Certifying the spin gap of the pentadienyl cation in the Hubbard model

The neutral parent is C₅H₇, with the SMILES [CH2]C=CC=C. Its five carbons, numbered in that order, have one π orbital each, and the four bonds are 1–2–3–4–5. The Hamiltonian is H = −t Σ hᵢⱼ + U Σ nᵢ↑nᵢ↓, where hᵢⱼ = Σσ (c†ᵢσ cⱼσ + h.c.) hops along a bond. Here t = 1 and U = 1, so energies are in units of t.

For four π electrons in this finite lattice model, E(S) is the lowest energy with total spin S. Which spin lies lowest, and by how much?

Bounds are rounded outwards (lower ones down, upper ones up). Gaps and percentages come from the rounded numbers.

The Hückel levels are ±1.732, ±1 and 0, so four free electrons close a shell below a gap of 1.000. Atom by atom, the frontier orbitals are (0.50, 0.50, 0, −0.50, −0.50) at −1 and (0.58, 0, −0.58, 0, 0.58) at 0.

S | multiplets | free electrons | E(S) ≤ (numerical eigenvector)
0 | 50 | −5.46 | −4.728
1 | 45 | −4.46 | −3.937
2 | 5 | −1.73 | −1.732

The trial states suggest Δ = E(1) − E(0) ≈ 0.791, but a positive lower bound on Δ needs a lower bound on E(1) above −4.728. We minimize ⟨H⟩ over moments for which ⟨A†B⟩ is a positive semidefinite matrix, and verify the dual solution in interval arithmetic. The sector enters as ⟨A†Z⟩ = 0 for Z = Σnᵢ − 4 and the total Sᶻ − S and S⁺, which annihilate a multiplet's top state. Operators that lead to an impossible sector are set to annihilate the state. Moments are averaged over the symmetry (1↔5, 2↔4). Rung 0 draws A and B from 1, cᵢσ, nᵢ, nᵢ↑nᵢ↓, cᵢ↑cᵢ↓ and the spins Sᵢ, and each later rung adds a family, all together with adjoints, spin-rotated images and i ↔ j.

rung | added | moments | seconds | E(0) ≥ | E(1) ≥ | Δ ≥ | Δ ≤
0 | – | 46 and 81 | 0.2 | −5.465 | −4.465 | 0.263 | 1.528
1 | nᵢ↓cᵢ↑ on the 5 atoms | 62 and 113 | 0.2 | −4.774 | −3.995 | 0.733 | 0.837
2 | Sᶻᵢcⱼ↑ + S⁻ᵢcⱼ↓ on the 4 bonds | 99 and 191 | 0.3 | −4.743 | −3.952 | 0.776 | 0.806
3 | Sᶻᵢcₖ↑ + S⁻ᵢcₖ↓ on the 3 pairs i, k two bonds apart | 134 and 277 | 0.5 | −4.736 | −3.947 | 0.781 | 0.799
4 | c†c and cc on all 10 pairs (the D, Q and G conditions) | 193 and 426 | 1.5 | −4.731 | −3.938 | 0.790 | 0.794

Rung 0 is the first to prove Δ > 0, and the last bracket is 0.51% as wide as the expected gap. For the other spins, a certified diagonalization gives E(2) ≥ −1.733. So the ground state is a singlet, and these bounds put every other spin at least 0.790 higher. Here the sectors are small enough for verified Cholesky factorizations of H − E. With the numerical eigenvectors they give −4.7282 ≤ E(0) ≤ −4.7281 and −3.9380 ≤ E(1) ≤ −3.9379, so 0.7901 ≤ Δ ≤ 0.7903. The differences of each rung's two lower bounds, 0.779, 0.791, 0.789 and 0.793 from rung 1 on, are only estimates. At rung 4, a rotation-invariant mixture with only ⟨S²⟩ ≥ 2 has 193 moments and gives E(1) ≥ −3.960, a loss of 0.022. Keeping Sᶻ = 1 but dropping the condition on S⁺ gives −3.938, with no loss at these digits.

Some uncertified moments at rung 4, beside the symmetry-averaged trial states', are:

moment | S = 0, optimum | S = 0, trial | S = 1, optimum | S = 1, trial
⟨Sᶻ₁⟩ | 0.000 | 0.000 | 0.312 | 0.312
⟨Sᶻ₂⟩ | 0.000 | 0.000 | 0.110 | 0.110
⟨Sᶻ₃⟩ | 0.000 | 0.000 | 0.157 | 0.157
⟨h₁₂⟩ | 1.544 | 1.546 | 1.036 | 1.036
⟨h₂₃⟩ | 1.140 | 1.139 | 1.168 | 1.168
electrons per orbital at −1.732 | 1.984 | 1.984 | 1.984 | 1.984
electrons per orbital at −1.000 | 1.967 | 1.969 | 0.999 | 0.999
electrons per orbital at 0.000 | 0.022 | 0.020 | 0.995 | 0.995
electrons per orbital at 1.000 | 0.018 | 0.017 | 0.010 | 0.010

For other values of U the first rungs give these lower bounds on Δ.

U | E(0) ≤ | E(1) ≤ | difference | rung 1 | rung 2 | rung 3 | rung 4
2 | −4.166 | −3.524 | 0.642 | 0.454 | 0.594 | 0.610 | 0.641
4 | −3.423 | −2.971 | 0.452 | 0.015 | 0.336 | 0.369 | 0.451
8 | −2.725 | −2.455 | 0.270 | −0.428 | 0.081 | 0.127 | 0.269
16 | −2.258 | −2.113 | 0.145 | −0.710 | −0.108 | −0.052 | 0.142